The spinless Salpeter equation for a particle of mass 2 in a potential that changes its power

In the continuum in three dimensions (ħ = c = 1), H = √(p² + 4) + V(r), with V = 4r⁴/(1 + r²). Bound the lowest level E for ℓ = 0, 1 and 2. Gaps are relative to the kinetic energy, without the rest mass.

Bounds are rounded outwards (lower ones down, upper ones up). Gaps and other percentages come from the printed numbers.

Two local substitutes for the root give lower bounds. One is Herbst's inequality, which in the sector ℓ is |p| ≥ C/r with C = 2Γ(ℓ/2 + 1)²/Γ(ℓ/2 + ½)². It's applied after √(p² + 4) ≥ s|p| + 2√(1 − s²) for any s in [0, 1]. The other uses that the square root is operator monotone: for any φ(r), 4 + p² ≥ M = 4 + φ′ + (2ℓ + 2)φ/r − φ², so H ≥ V + √M if M ≥ 0. From above, the root lies below each tangent (4 + p² + μ²)/(2μ), which gives a Schrödinger operator, and Ritz's method can take it exactly in momentum space. All bounds are proved in interval arithmetic. Brackets show the gap to the best bound on the other side.

For ℓ = 0, where the kinetic energy is about 1.07 (uncertified):
- With C = 2/π and s = 0.55, V + 0.55C/r ≥ 0.9, with its minimum at r ≈ 0.50, and the mass adds about 1.670, so E ≥ 2.57 (97%).
- φ = 3.3r e^(−0.5r) gives M = 4 + 9.9e^(−0.5r) − 1.65r e^(−0.5r) − 10.89r²e^(−r) and E ≥ 3.26 (33%), tightest at r ≈ 0.52.
- φ = 5r e^(−0.5r) − 1.8r/√(4 + r²) gives M = 4 − 5.4/√(4 + r²) + 15e^(−0.5r) − 2.5r e^(−0.5r) − 3.24r²/(4 + r²) + 18r²e^(−0.5r)/√(4 + r²) + 1.8r²/(4 + r²)^(3/2) − 25r²e^(−r) and E ≥ 3.30 (29%), tightest at r ≈ 0.59.
- The best φ solves a Klein–Gordon problem: a validated node count shows 4 + p² ≥ max(3.549 − V, 0)², so E ≥ 3.549 (5.6%).
- The nonrelativistic tangent μ = 2 adds 2 to the level of p²/4 + V, at most 1.9453, so E ≤ 3.946 (37%).
- The tangent μ = 3.1 adds about 2.1952 to the level of p²/6.2 + V, at most 1.4883, so E ≤ 3.684 (13%).
- The radial function e^(−2.8r) has ⟨V⟩ ≈ 0.6325 and ⟨p²⟩ = 7.84, so Jensen's inequality would put its kinetic term below 3.4410. Its momentum density, ∝ p²/(p² + 7.84)⁴, gives about 3.2169, so E ≤ 3.850 (28%).
- Polynomials of 4, 6 and 8 terms times e^(−8r) give E ≤ 3.63301, 3.60867 and 3.60844 (1.5 s).
So 3.549 ≤ E ≤ 3.60844, a gap of 5.6%. The last Ritz step gained 0.39% of that.

For ℓ = 1, where the kinetic energy is about 1.84 (uncertified):
- With C = π/2 and s = 0.77, V + 0.77C/r ≥ 2.361, with its minimum at r ≈ 0.66, and the mass adds about 1.276, so E ≥ 3.63 (59%).
- φ = 6r/(1 + r²) gives M = 4 + 30/(1 + r²) − 48r²/(1 + r²)² and E ≥ 4.29 (23%), tightest at r ≈ 0.77.
- φ = 9r/(1 + r²) − 1.46r/(0.25 + r²) gives M = 4 − 7.3/(0.25 + r²) + 45/(1 + r²) + 0.7884r²/(0.25 + r²)² + 26.28r²/((1 + r²)(0.25 + r²)) − 99r²/(1 + r²)² and E ≥ 4.43 (16%), tightest at r ≈ 0 and 0.82.
- The best φ gives E ≥ 4.658 (3.1%).
- The nonrelativistic tangent μ = 2 adds 2 to the level of p²/4 + V, at most 3.5133, so E ≤ 5.514 (47%).
- The tangent μ = 3.9 adds about 2.4628 to the level of p²/7.8 + V, at most 2.3475, so E ≤ 4.811 (8.3%).
- The radial function r e^(−3.7r) has ⟨V⟩ ≈ 0.9769 and ⟨p²⟩ = 13.69, so Jensen's inequality would put its kinetic term below 4.2060. Its momentum density, ∝ p⁴/(p² + 13.69)⁶, gives about 3.9738, so E ≤ 4.951 (16%).
- Polynomials of 4, 6 and 8 terms times r e^(−8r) give E ≤ 4.71829, 4.71606 and 4.71589 (1.7 s).
So 4.658 ≤ E ≤ 4.71589, a gap of 3.1%. The last Ritz step gained 0.29% of that.

For ℓ = 2, where the kinetic energy is about 2.59 (uncertified):
- With C = 8/π and s = 0.86, V + 0.86C/r ≥ 3.726, with its minimum at r ≈ 0.77, and the mass adds about 1.021, so E ≥ 4.74 (40%).
- φ = 7r/(1 + r²) gives M = 4 + 49/(1 + r²) − 63r²/(1 + r²)² and E ≥ 5.34 (17%), tightest at r ≈ 0.82.
- φ = 11r/(1 + r²) − 1.8r/(0.25 + r²) gives M = 4 − 12.6/(0.25 + r²) + 77/(1 + r²) + 0.36r²/(0.25 + r²)² + 39.6r²/((1 + r²)(0.25 + r²)) − 143r²/(1 + r²)² and E ≥ 5.48 (12%), tightest at r ≈ 0.88.
- The best φ gives E ≥ 5.741 (1.8%).
- The nonrelativistic tangent μ = 2 adds 2 to the level of p²/4 + V, at most 5.1913, so E ≤ 7.192 (56%).
- The tangent μ = 4.6 adds about 2.7348 to the level of p²/9.2 + V, at most 3.1558, so E ≤ 5.891 (5.8%).
- The radial function r² e^(−4.5r) has ⟨V⟩ ≈ 1.3163 and ⟨p²⟩ = 20.25, so Jensen's inequality would put its kinetic term below 4.9245. Its momentum density, ∝ p⁶/(p² + 20.25)⁸, gives about 4.6931, so E ≤ 6.010 (10%).
- Polynomials of 4, 6 and 8 terms times r² e^(−10r) give E ≤ 5.83360, 5.78834 and 5.78798 (1.7 s).
So 5.741 ≤ E ≤ 5.78798, a gap of 1.8%. The last Ritz step gained 0.77% of that.

The step from ℓ = 0 to ℓ = 1 is therefore between 1.04 and 1.17.